Grand potential of free fermions on a three-dimensional net with coordination 5, 6 and 7 at T = 1/2

The infinite net has sites A, B and C in each cell (r₁,r₂,r₃). The bonds are A–B, A–B(1,0,0), A–B(0,−1,0), A–C, A–C(0,−1,0), A–C(−1,−1,0), B–B(0,0,1), B–C, B–C(−1,0,0) and their translates, where a bare letter means cell 0. Spinless fermions hop with the one-particle matrix h, whose elements are −1 on every bond, with site energies −1 measured from the chemical potential. With Boltzmann's constant 1, bound W = −1/2 − T ln 2 − Ω, where Ω is the grand potential per site.

Bounds are rounded outwards (lower ones down, upper ones up), and the gaps between them come from the printed numbers. The factor by which the site weights grow is rounded up to a multiple of 1/2.

Over h's eigenvalues ε, Ω = ⟨ε⟩/2 − T⟨ln 2cosh(ε/2T)⟩. So W is the mean of g(x) = (1/2) ln cosh(√x) over the spectrum of x = h². As a sum of T ln(1 + x/ν²) over Matsubara frequencies ν, g has derivatives of alternating sign. The absolute entries of h map the site weights (6, 7, 5) to (42, 49, 37), at most 15/2 times as much, so x ≤ 225/4.

Summing the squares in a row of hᵏ gives the diagonal of h²ᵏ.
At A, h²: 7×1² = 7; h⁴: 7² + 2×4² + 4×3² + 6×2² + 10×1² = 151; h⁶: 27² + 23² + 3×21² + 2×19² + 6×10² + 4×8² + 2×5² + 6×4² + 6×3² + 10×2² + 34×1² = 4433.
At B, h²: 8×1² = 8; h⁴: 8² + 3×4² + 2×3² + 5×2² + 21×1² = 171; h⁶: 30² + 23² + 2×22² + 2×21² + 2×16² + 3×10² + 2×8² + 5×7² + 8×5² + 9×4² + 6×3² + 16×2² + 26×1² = 4952.
At C, h²: 6×1² = 6; h⁴: 6² + 3×4² + 2×3² + 3×2² + 13×1² = 127; h⁶: 24² + 2×22² + 21² + 2×19² + 3×10² + 2×8² + 5×7² + 6×5² + 4² + 4×3² + 12×2² + 26×1² = 3656.

For k = 0, 1, …, the moments mₖ = ⟨xᵏ⟩ begin 1, 7, 449/3, 4347, 433273/3, 15578051/3, 591073865/3, 23335499957/3. The means of (225/4 − x)xᵏ begin 197/4, 2929/12, 16287/4, 1201133/12, 35174221/12, 1140766015/12.

A Gauss, Radau or Lobatto rule replaces the spectrum by a few weighted nodes with the same moments up to order K, fixing none, one or both ends of x's range as nodes. The others are the roots of a polynomial that is orthogonal under the weight which vanishes at those ends. The rule integrates a Hermite interpolant of g, whose remainder has one sign, so rules with a node at 0 give lower bounds and the others upper bounds.
K = 1: Lobatto gives (197/225) g(0) + (28/225) g(225/4), so W ≥ 0.423.
   Gauss gives g(7), so W ≤ 0.979.
K = 2: Radau gives (302/449) g(0) + (147/449) g(449/21), so W ≥ 0.643.
   Radau gives 0.96015 g(2929/591) + 0.039849 g(225/4) ≈ 0.742 + 0.136, so W ≤ 0.878.
K = 3: Lobatto gives 0.6154 g(0) + 0.3698 g(16.68) + 0.01478 g(225/4) ≈ 0 + 0.627 + 0.050, so W ≥ 0.677.
   Gauss, from the roots of 453x² − 14847x + 36130, gives 0.8416 g(2.647) + 0.1584 g(30.13) ≈ 0.409 + 0.380, so W ≤ 0.789.
K = 4: Radau, from the roots of 18065x² − 810831x + 6117974, gives 0.5142 g(0) + 0.3948 g(9.598) + 0.09099 g(35.29) ≈ 0 + 0.4751 + 0.2387, so W ≥ 0.713.
   Radau, from the roots of x² − 27.922x + 55.707, gives 0.80277 g(2.1626) + 0.1912 g(25.76) + 0.006015 g(225/4) ≈ 0.3327 + 0.4190 + 0.0205, so W ≤ 0.773.
K = 5: Lobatto, from the roots of x² − 39.21102x + 244.0275, gives 0.4749 g(0) + 0.40444 g(7.7586) + 0.11786 g(31.452) + 0.002759 g(225/4) ≈ 0 + 0.4239 + 0.2896 + 0.0094, so W ≥ 0.722.
   Gauss, from the roots of 9437656x³ − 547612101x² + 7260656791x − 9890810386, gives 0.73023 g(1.5353) + 0.21599 g(17.514) + 0.053780 g(38.975) ≈ 0.22874 + 0.37712 + 0.14924, so W ≤ 0.756.

Gaps are relative to the last row's midpoint, W ≈ 0.741, and some odd K are skipped.
K | W ≥ | W ≤ | gap/W
6 | 0.732 | 0.751 | 2.6%
7 | 0.735 | 0.746 | 1.5%
8 | 0.7381 | 0.7442 | 0.82%
10 | 0.7399 | 0.7420 | 0.28%
12 | 0.74051 | 0.74127 | 0.10%
14 | 0.74073 | 0.74101 | 0.038%
These rules and 14 exact moments took 0.4 s. The high-temperature series begins 7/4 − 449/72 + 483/10 − 7365641/15120 ≈ −443.3, with growing terms. At K = 8, knowing only x ≤ 225/2 gives W ≤ 0.7450, and having no ceiling W ≤ 0.7456, which multiply the gap by 1.1 and 1.2.

The derivatives of ½√x tanh(√x/2T) and of √x alternate too. At K = 14, the first gives the energy −1.4573 ≤ ⟨H − μN⟩ ≤ −1.4553 per site, hence for the entropy s = (⟨H − μN⟩ − Ω)/T, 0.2600 ≤ s ≤ 0.2646. The second gives −1.530 ≤ Ω ≤ −1.493 at T = 0.